Pairing of 17 active spin-½ fermions in momentum shells of a periodic cube: quasi-spin bounds

The model keeps six levels at ε = 0, 1, 2, 3, 4, 5 (in model units), with room for 1, 6, 12, 8, 6, 24 time-reversed pairs. Of the 17 spin-½ fermions, one in level 6 stays unpaired (seniority 1), and its fixed energy 5 is left out. With p_j pairs in level j, and S₊ = Σ S_j₊ creating a pair in any state,
H = 2 p₂ + 4 p₃ + 6 p₄ + 8 p₅ + 10 p₆ − G S₊S₋, G = 0.08.
Bound the lowest energy E in this sector.

Bounds are rounded outwards (lower ones down, upper ones up), and the terms that go into them to the safe side. Gaps come from the printed numbers, unless stated otherwise.

Blocking leaves Ω = 1, 6, 12, 8, 6, 23 places for 8 pairs. The levels are quasi-spins 1/2, 3, 6, 4, 3, 23/2, with S_j₊S_j₋ = p_j(Ω_j − p_j + 1). The Fermi sea p = (1, 6, 1, 0, 0, 0) gives E ≤ 16 − 0.08·(1·1 + 6·1 + 1·12) = 14.48. The total quasi-spin is ≤ 28, so its Casimir gives S₊S₋ ≤ 8·49 = 392 and E ≥ 16 − 0.08·392 = −15.36. The state φ that attains 392 fills each level to 1/7, and has energy (1/7)·386 − 31.36 ≤ 23.79.

Pair vibrations (RPA). Close the lowest level, with one pair and energy 0. Let b = S_j₋/√Ω_j above and S_j₊/√Ω_j below. Then b†b is at most the number of excitations and [b, b†] ≤ 1, so Bogoliubov's sum of squares for true bosons, if stable, still bounds H from below. Give the bosons the coupling 0.068, and bound the other 0.012 of G by the Casimir. The modes solve
1/z + 6/(2 − z) + 12/(4 − z) + 8/(6 − z) + 6/(8 − z) + 23/(10 − z) = 1/0.068.
At z = 0.76 the left side is at most 1.316 + 4.839 + 3.704 + 1.527 + 0.829 + 2.490 < 1/0.068, so this chemical potential is stable, and the root below that is ≤ 0.295. Its shift from the closed level gives the zero-point energy, and the seven extra pairs count at the chemical potential, so E ≥ 0 + 7·0.76 − (0.295 − 0) − 0.012·392 ≥ 0.32.

Two-level pieces. Write H as a sum of five pieces, each with one step of the spectrum and a share of G, so that E is at least the sum of their minima. With q pairs above level k, a piece is tridiagonal in q, for two quasi-spins that Perron–Frobenius makes maximal.
k | piece | quasi-spins | q | lowest ≥
1 | 2 q − 0.0008 S₊S₋ | 1/2, 55/2 | 7 to 8 | 13.724
2 | 2 q − 0.0304 S₊S₋ | 7/2, 49/2 | 1 to 8 | −1.146
3 | 2 q − 0.0256 S₊S₋ | 19/2, 37/2 | 0 to 8 | −4.152
4 | 2 q − 0.016 S₊S₋ | 27/2, 29/2 | 0 to 8 | −3.210
5 | 2 q − 0.0072 S₊S₋ | 33/2, 23/2 | 0 to 8 | −1.623
Piece 1 has diagonal (13.7248, 15.6928) and off-diagonal −0.0008·(√384). Shifted by −13.724, its pivots are 0.000800, 1.7 > 0.
Piece 2 has diagonal (0.2976, 0.7168, 1.2576, 1.92, 2.704, 3.6096, 4.6368, 5.7856) and off-diagonal −0.0304·(√672, √1692, √2760, 60, √3960, √3612, √2352). Shifted by 1.146, its pivots are 1.44, 1.43, 1.31, 1.12, 0.885, 0.620, 0.397, 1.5 > 0.
Summing all five, E ≥ 3.59.

Cauchy–Schwarz. With weights w = 0.06, 0.2, 0.29, 0.15, 0.08, 0.22 of sum 1, S₊S₋ ≤ Σ S_j₊S_j₋/w_j, so H ≥ Σ f_j(p_j) with convex f_j:
f₁ = −(0.08/0.06) p(2 − p), increments −1.33
f₂ = 2 p − (0.08/0.2) p(7 − p), increments −0.40, 0.40, 1.20, 2.00, 2.80, 3.60
f₃ = 4 p − (0.08/0.29) p(13 − p), increments 0.69, 1.24, 1.79, 2.34, …, 6.76
f₄ = 6 p − (0.08/0.15) p(9 − p), increments 1.73, 2.80, 3.87, 4.93, 6.00, 7.07, 8.13, 9.20
f₅ = 8 p − (0.08/0.08) p(7 − p), increments 2.00, 4.00, 6.00, 8.00, 10.00, 12.00
f₆ = 10 p − (0.08/0.22) p(24 − p), increments 1.64, 2.36, 3.09, 3.82, …, 17.64
The 8 smallest increments end at 1.73 (next: 1.79) and give p = (1, 3, 2, 1, 0, 1), so E ≥ −1.334 + 1.2 + 1.931 + 1.733 + 0 + 1.636 ≥ 5.16.

Barta. No off-diagonal element of H is positive, so E is at least the least local energy Hψ/ψ of any ψ > 0. With the amplitude Π x_j^p_j on each placement of the 8 pairs, Hψ/ψ = Σ 2ε_j p_j − G[8 + (Σ p_j/x_j)(Σ (Ω_j − p_j) x_j)]. For x = 1, 0.689, 0.3, 0.192, 0.142, 0.113, the five lowest of the 813 fillings p and the highest are
(1, 0, 7, 0, 0, 0): 28 − 0.08·(8 + 24.334·10.621) ≥ 6.68
(1, 6, 1, 0, 0, 0): 16 − 0.08·(8 + 13.042·8.287) ≥ 6.71
(0, 0, 0, 0, 6, 2): 68 − 0.08·(8 + 59.953·12.643) ≥ 6.72
(0, 0, 0, 8, 0, 0): 48 − 0.08·(8 + 41.667·12.185) ≥ 6.74
(0, 0, 0, 0, 5, 3): 70 − 0.08·(8 + 61.76·12.672) ≥ 6.75
(0, 4, 0, 0, 0, 4): 48 − 0.08·(8 + 41.204·10.513) ≥ 12.70
So E ≥ 6.68.

The projected BCS state (S₁₊ + 0.5 S₂₊ + 0.23 S₃₊ + 0.13 S₄₊ + 0.09 S₅₊ + 0.069 S₆₊)⁸|blocked⟩/8! has a squared norm of about 0.0249, the t⁸ coefficient of (1 + t) (1 + 0.25 t)⁶ (1 + 0.0529 t)¹² (1 + 0.0169 t)⁸ (1 + 0.0081 t)⁶ (1 + 0.004761 t)²³. It has ⟨p⟩ ≈ 0.847, 3.40, 2.45, 0.590, 0.219, 0.500 and, from unrounded values, Σ 2ε_j⟨p_j⟩ ≤ 26.8736 and ⟨S₊S₋⟩ ≥ 228.2154, so E ≤ 26.8736 − 0.08·228.2154 ≤ 8.617. Barta's least and greatest local energies Hψ/ψ for a converged ψ > 0 (813 components, 40 ms) give 8.595 ≤ E ≤ 8.596, with ⟨p⟩ ≈ 0.849, 3.44, 2.40, 0.600, 0.222, 0.497. That upper bound is a gain of 5.884 on the sea, of which this projected state misses 0.36%.

The column G = 0.08 gives the gap from each lower bound above to 8.596, as a share of that gain. The other two use their own gains, and retuned, unrounded bounds.
method | G = 0.02 | G = 0.08 | G = 0.32 | time
Casimir | 6391% | 407% | 42% | <1 ms
bosons | 6.8% | 141% | 22% | 0.2 s
two-level pieces | 799% | 85% | 3.1% | 0.3 s
Cauchy–Schwarz | 558% | 58% | 13% | 0.1 s
Barta | 342% | 33% | 0.70% | 90 ms